The low levels of Li₂H₄⁹⁺ as a piece of the body-centred cubic lattice

Nuclei 1–6, of charges 1, 1, 3, 3, 1, 1, are fixed at (0,0,1), (1,1,0), (1,1,2), (2,2,1), (2,2,3) and (3,3,2), in units of 1.2/√3. An electron in ℝ³, at distances r₁, …, r₆ from them, has H = −½Δ − 1/r₁ − 1/r₂ − 3/r₃ − 3/r₄ − 1/r₅ − 1/r₆ in atomic units. Which levels lie below −5.12, and in what order?

Bounds are rounded outwards (lower ones down, upper ones up). Gaps come from the printed bounds.

The point group C₂h makes the sites within {1,6}, {2,5} and {3,4} equivalent. Its 4 symmetry sectors are named here by a function that belongs to each, about the centroid, (s) being the invariant one. The second level of (s) is called 2(s). One s orbital on each of the 6 sites spans 3×(s) and 3×(z), and the 18 p orbitals span 6×(s), 6×(z), 3×(x−y) and 3×(x²−y²).

The table gives the distances Rᵢⱼ and, from their unrounded values, the potential of the other charges Zⱼ and ⟨H⟩ (rounded up) in each nucleus's own 1s orbital.
site | to 1 | to 2 | to 3 | to 4 | to 5 | to 6 | Σ Zⱼ/Rᵢⱼ | 1s energy
1 | 0 | 1.2 | 1.2 | 1.96 | 2.4 | 3.02 | 5.61 | −5.34
2 | 1.2 | 0 | 1.39 | 1.2 | 2.30 | 2.4 | 6.35 | −5.83
3 | 1.2 | 1.39 | 0 | 1.2 | 1.2 | 1.96 | 5.40 | −9.88

By Birman–Schwinger, the levels below −(3.2)²/2 are as many as the eigenvalues above 3.2 of Σ ZᵢPᵢₙ/n, where Zᵢ is site i's charge and Pᵢₙ projects on its shell n of Sturmians (hydrogen orbitals with exponent 3.2) in the inner product of −½Δ + 5.12. Past shell N, replacing 1/n by 0 can only lower that count, and by 1/(N+1) only raise it. The larger count is finite once 10/(N+1) < 3.2, from N = 3 on. Interval arithmetic gives these numbers of levels in each sector, and of states in all:
N | (s) | (z) | (x−y) | others | states | time
2 | ≥1 | ≥0 | ≥0 | ≥0 | ≥1 | 20 ms
3 | 1–5 | 1–3 | 0–1 | 0–1 | 2–10 | 50 ms
4 | 1–3 | 2–3 | 1 | 0 | 4–7 | 60 ms
6 | 2–3 | 2 | 1 | 0 | 5–6 | 0.1 s
8 | 3 | 2 | 1 | 0 | 6 | 0.5 s
So exactly 6 states, not counting spin, lie below −5.12.

Moving the exponent from 3.2 until a count changes encloses each level E.
level | N=4 (0.3 s) | N=8 (1.3 s) | N=12 (13 s) | functions | last gap/(−E)
1(s) | [−11.1, −9.5] | [−10.58, −10.35] | [−10.517, −10.445] | 1092 | 0.7%
2(s) | [−6.33, −4.51] | [−5.74, −5.57] | [−5.688, −5.637] | 1092 | 0.9%
3(s) | [−5.62, −4.05] | [−5.304, −5.220] | [−5.288, −5.268] | 1092 | 0.4%
1(z) | [−10.2, −7.6] | [−9.32, −8.97] | [−9.23, −9.10] | 1092 | 1%
2(z) | [−6.82, −5.88] | [−6.687, −6.660] | [−6.6814, −6.6748] | 1092 | 0.1%
1(x−y) | [−5.96, −5.31] | [−5.858, −5.837] | [−5.8543, −5.8506] | 858 | 0.06%
Of 11 pairs of levels in different sectors, these columns order 6, 11 and 11. N = 12 proves 1(s) < 1(z) < 2(z) < 1(x−y) < 2(s) < 3(s).

The first excitation, to 1(z), costs between 1.21 and 1.42.

With all lengths times 0.5, N = 12 gives 1(s) in [−16.331, −16.306], 1(z) in [−11.203, −11.165], 2(z) in [−9.6341, −9.6279], 1(x−y) in [−8.1840, −8.1823], 2(s) in [−7.242, −7.222] and 3(s) in [−5.8896, −5.8811]. So these levels have the same order at both sizes.